Ten quantum particles joined as a chain of ten: bounds from springs

Ten distinguishable particles of mass 1, except that numbers 4 and 7 have mass 10, move in the one-dimensional continuum at zero total momentum. They are bonded along 1–2, 2–3, 3–4, 4–5, 5–6, 6–7, 7–8, 8–9, 9–10, and H = Σpᵢ²/2mᵢ + Σ_bonds v(r), with ħ = 1. Bound the ground-state energy E for v = √r and v = r.

Bounds are rounded outwards (lower ones down, upper ones up), and the constants in their formulas in the safe direction. Percentages come from the printed numbers.

If the kinetic energy is at least Σap², with each p conjugate to its bond, then E is at least the sum of the lowest levels e(a) of ap² + v. The naive split divides each particle's 1/2m equally among its bonds. Any springs kr²/2 on the bonds give a split that wastes nothing: if their ground state has ⟨r²⟩ = (1/2)D on a bond, then a = kD²/2 and p = Σₗ⟨rₗ·r⟩pₗ/⟨r²⟩ (optimized Hall–Post). In the tables D, a and e are rounded down in turn, and sums count each bond of a row. For k = 1 the normal modes' z = ω² solve (10z⁴ − 62z³ + 120z² − 83z + 14)(10z⁵ − 82z⁴ + 224z³ − 221z² + 52z − 2) = 0, and are 0.0477, 0.245, 0.267, 1.10, 1.59, 1.60, 3.03, 3.26, 3.26, so Σω = ΣD ≈ 10.16.
bonds | naive a | D | a
1–2, 9–10 | 1/2 + 1/4 = 3/4 | 1.35557 | 0.91878
2–3, 8–9 | 1/4 + 1/4 = 1/2 | 1.27453 | 0.81221
3–4, 7–8 | 1/4 + 1/40 = 11/40 | 0.93229 | 0.43458
4–5, 6–7 | 1/40 + 1/4 = 11/40 | 0.90541 | 0.40988
5–6 | 1/4 + 1/4 = 1/2 | 1.22011 | 0.74433

For v = √r, scaling gives e(a) ≥ 1.05961 a^(1/5). The best springs obey k ∝ 1/D^(3/4), solved by iteration (0.1 s) and rounded.
bond | naive e | e at k = 1 | tuned k | D | a | e
1–2 (×2) | 1.0003 | 1.04180 | 0.63 | 1.70172 | 0.91219 | 1.04031
2–3 (×2) | 0.9224 | 1.01643 | 0.69 | 1.51539 | 0.79226 | 1.01139
3–4 (×2) | 0.8184 | 0.89693 | 0.97 | 0.96559 | 0.45219 | 0.90408
4–5 (×2) | 0.8184 | 0.88649 | 1 | 0.92387 | 0.42676 | 0.89368
5–6 | 0.9224 | 0.99884 | 0.75 | 1.36336 | 0.69703 | 0.98581
Summing over bonds gives E ≥ 8.0414 (naive), 8.68214 (k = 1) and 8.68473 (tuned k). Parabolas α + 0.833 kr²/2 that touch v lie above it, so envelope theory gives Σα + (1/2)Σω ≤ 6.1478 + 4.4895 × √0.833, and E ≤ 10.2454. A Gaussian with variances sD has ⟨H⟩ ≤ 1.1224/s + 7.8332 s^(1/4), so E ≤ 8.7600 at s = 0.641. Write it as exp(−ρ²/4s). Any function of this hyperradius ρ sees at most −0.49885∇² + 4.6194 √ρ in 9 dimensions, the operator that reproduces those terms, so E ≤ 8.7446. On a tree, a product of two-body ground states has no cross terms, so E ≤ 5 e(1) + 4 e(11/20) ≤ 9.0590, as e(1) ≤ 1.05962.
Thus 8.68473 ≤ E ≤ 8.7446. Relative to the best upper bound, the three splits fall short by 8.0%, 0.71% and 0.68%, and the envelope misses by 17%. Tuning the springs closes 4% of the gap left at k = 1.

For v = r, scaling gives e(a) ≥ 1.01879 a^(1/3). The best springs obey k ∝ 1/√D, solved by iteration (0.1 s) and rounded.
bond | naive e | e at k = 1 | tuned k | D | a | e
1–2 (×2) | 0.9256 | 0.99042 | 0.77 | 1.54176 | 0.91515 | 0.98911
2–3 (×2) | 0.8086 | 0.95054 | 0.81 | 1.40657 | 0.80126 | 0.94625
3–4 (×2) | 0.6625 | 0.77168 | 0.98 | 0.95253 | 0.44458 | 0.77756
4–5 (×2) | 0.6625 | 0.75678 | 1 | 0.91667 | 0.42014 | 0.76304
5–6 | 0.8086 | 0.92329 | 0.84 | 1.30575 | 0.71609 | 0.91146
Summing over bonds gives E ≥ 6.9270 (naive), 7.86213 (k = 1) and 7.86338 (tuned k). Parabolas α + 1.68 kr²/2 that touch v lie above it, so envelope theory gives Σα + (1/2)Σω ≤ 3.0649 + 4.7251 × √1.68, and E ≤ 9.1894. A Gaussian with variances sD has ⟨H⟩ ≤ 1.1813/s + 7.8711 √s, so E ≤ 7.9052 at s = 0.448. Functions of its hyperradius see at most −0.52503∇² + 2.6975 ρ in 9 dimensions, so E ≤ 7.8960. On a tree, a product of two-body ground states has no cross terms, so E ≤ 5 e(1) + 4 e(11/20) ≤ 8.4329, as e(1) ≤ 1.0188.
Thus 7.86338 ≤ E ≤ 7.8960. Relative to the best upper bound, the three splits fall short by 12%, 0.43% and 0.41%, and the envelope misses by 16%. Tuning the springs closes 4% of the gap left at k = 1.